The best shape of cluster for the periodic Anderson model on the two-leg ladder at n = 2

Spin-½ electrons move on an infinite one-dimensional lattice with sites A and B in each cell. Each site i also has a second orbital, labelled i′. Each cell's bonds, with the far end's cell offset in brackets, are of two types:
  α (legs): A–A(1), B–B(1), with t = 1
  β (rungs): A–B, with t = 0.5
Each site has three bonds.

  H = −Σ_bonds t T_ij + Σ_sites [U₂ d_i′ + ε′ n_i′ − v T_ii′],

with T_ij = Σ_σ (c†_iσ c_jσ + h.c.), n_i = n_i↑ + n_i↓ and d_i = n_i↑ n_i↓. Here U₂ = 6, ε′ = −1.5 and v = 1. There are n = 2 electrons per site, or 4 per cell, and e is the ground-state energy per site.

Which of these clusters of four sites gives the highest lower bound on e? Sites are named by position, so B1 is site B of cell 1.
  (a) A0 B0 A1 A2
  (b) A0 A1 B1 A2
  (c) A0 A1 B1 B2
  (d) A0 B0 A1 B1

Bounds are rounded outwards (lower ones down, upper ones up). Gaps come from the printed numbers.

Averaging a ground state over the lattice's symmetries keeps its energy and gives equivalent terms equal means. All sites are equivalent. So if a cluster operator h has the same total coefficient, for each type of term, as one cell of H − μ Σ (n_i + n_i′), then 2e − 4μ = ⟨h⟩, which is at least the lowest level λ of h over all sectors of particle number and Sᶻ. Each bound has its own best μ, and a cluster's means refer to a mixture of the lowest states of h with the right density. A cell has two α bonds and one β bond, so with the sites numbered as listed, equal weights are:
cluster | bonds | shape | weight of a bond (α, β) | of a site
(a) | α 13 34, β 12 | path | 1, 1 | 1/2
(b) | α 12 24, β 23 | star | 1, 1 | 1/2
(c) | α 12 34, β 23 | path | 1, 1 | 1/2
(d) | α 13 24, β 12 34 | 4-ring | 1, 1/2 | 1/2

Upper bounds come from trial states. Uncorrelated sites, filled at random so as to minimize just the on-site terms, have energy about −2.6194. A Hartree–Fock state in a doubled cell (local spins up to 0.44 per orbital, hardly any net spin) gives e ≤ −3.1494. Matrix-product states of bond dimension 16, 40 and 100 give e ≤ −3.1396, −3.1918 and −3.2113. A gap is the distance from a lower bound to −3.2113, relative to the energy −2.6194 + 3.2113 = 0.5919 gained over the uncorrelated sites.

Each bound is at its best μ. N lists the particle numbers in one optimal mixture, with uncertified probabilities.
cluster | equal weights | optimized weights | gap | N | seconds
(a) | −3.6675 | −3.5652 | 60% | 8 (0.998), others (0.002) | 27
(b) | −3.6143 | −3.3761 | 28% | 8 | 37
(c) | −3.8318 | −3.8288 | 104% | 8 | 8
(d) | −3.7787 | −3.7787 | 96% | 8 | 3

Cluster (b) is best either way. More bonds do not settle it: (d) has 4, against 3 in (b). Reweighting helps (b) most, by 0.2382.

The weights of (c), at μ = 0.43, round to
  h = −0.33(T_11′ + T_44′)/2 − 1.67(T_22′ + T_33′)/2 − 2(T_12 + T_34)/2 − 0.5 T_23 + 0.68(d_1′ + d_4′)/2 + 11.32(d_2′ + d_3′)/2 − 0.12(n_1′ + n_4′)/2 − 3.74(n_2′ + n_3′)/2 − 0.37(n_1 + n_4)/2 − 0.49(n_2 + n_3)/2.
With 0, 1, 2, … electrons the lowest levels are about 0.00, −2.43, −4.73, −6.45, −7.82, −8.55, −9.21, −9.30, −9.377, −9.12, −8.85, −8.38, −7.79, −6.74, −5.38, −1.43, 2.56. The proved minimum gives e ≥ [−9.3775 + 0.43 × 4]/2 ≥ −3.8288.

The weights of (a), at μ = 0.29, round to
  h = −0.78 T_11′ − 0.03 T_22′ − 1.09 T_33′ − 0.1 T_44′ − 1.26 T_13 − 0.74 T_34 − 0.5 T_12 + 4.83 d_1′ − 0.01 d_2′ + 6.75 d_3′ + 0.43 d_4′ − 1.44 n_1′ + 0.01 n_2′ − 2.02 n_3′ − 0.13 n_4′ − 0.19 n_1 − 0.07 n_2 − 0.24 n_3 − 0.08 n_4.
The levels are about 0.00, −2.78, −5.16, −6.73, −7.63, −7.94, −8.18, −8.292, −8.290, −8.285, −8.19, −8.00, −7.67, −6.65, −4.88, −1.30, 3.68. The proved minimum gives e ≥ [−8.2922 + 0.29 × 4]/2 = −3.5661. A separate certificate, not shown, has less rounded coefficients, and its own minimum over all particle numbers gives −3.5652.

For (b), at μ = 0.16, h is the sum over rows of the coefficient times the average of the operators.
operators | equal share | mean at equal shares (uncertified) | optimized coefficient, rounded
T_ii′, total −2:
  T_11′, T_44′ | 1/2 | 1.05 | −0.02
  T_22′ | 1/4 | 0.48 | −1.98
  T_33′ | 1/4 | 1.54 | 0
d_i′, total 12:
  d_1′, d_4′ | 1/2 | 0.03 | 0.1
  d_2′ | 1/4 | 0.01 | 11.89
  d_3′ | 1/4 | 0.04 | 0.01
n_i′, total −3.32:
  n_1′, n_4′ | 1/2 | 0.90 | −0.03
  n_2′ | 1/4 | 0.97 | −3.29
  n_3′ | 1/4 | 0.84 | 0
n_i, total −0.32:
  n_1, n_4 | 1/2 | 1.11 | 0
  n_2 | 1/4 | 1.02 | −0.32
  n_3 | 1/4 | 1.15 | 0
The terms that leave no choice add −2(T_12 + T_24)/2 − 0.5 T_23.
The levels are about 0.00, −4.39, −6.89, −7.350, −7.370, −7.387, −7.392, −7.393, −7.393, −7.391, −7.384, −7.374, −7.34, −7.30, −6.61, −4.31, 4.72. The proved minimum gives e ≥ [−7.3933 + 0.16 × 4]/2 ≥ −3.3767. A separate certificate with less rounded coefficients gives −3.3761. Equal weights let ⟨T_33′⟩ exceed ⟨T_22′⟩ by 1.06, and the optimum brings both to about 0.85.

The gap 0.1648 of (b) splits among the terms of H by the difference of their uncertified means:
term | coefficient per site | mean in the bound | in the best trial state | part of the gap
T_ii′ | −1 | 0.8540 | 1.0630 | −0.209
T_ij on α bonds | −1 | 1.1473 | 0.9094 | 0.238
T_ij on β bonds | −0.25 | 0.5781 | 0.3153 | 0.066
d_i′ | 6 | 0.0253 | 0.0322 | 0.041
n_i′ | −1.5 | 0.9214 | 0.9022 | 0.029

Two shapes can share H, each adding its own λ. Pairing (b) with (a) gains nothing at this precision. No other pair was tried.

Result: −3.3761 ≤ e ≤ −3.2113, a gap of 28%. The lower bound comes from the separate certificate for cluster (b). The best mean-field energy found, −3.1494, is too high by 0.0619 to 0.2267.

With U₂ set to zero, the optimized bounds become (a) −4.4578, (b) −4.3822, (c) −4.5924 and (d) −4.5785, so the lead is unchanged.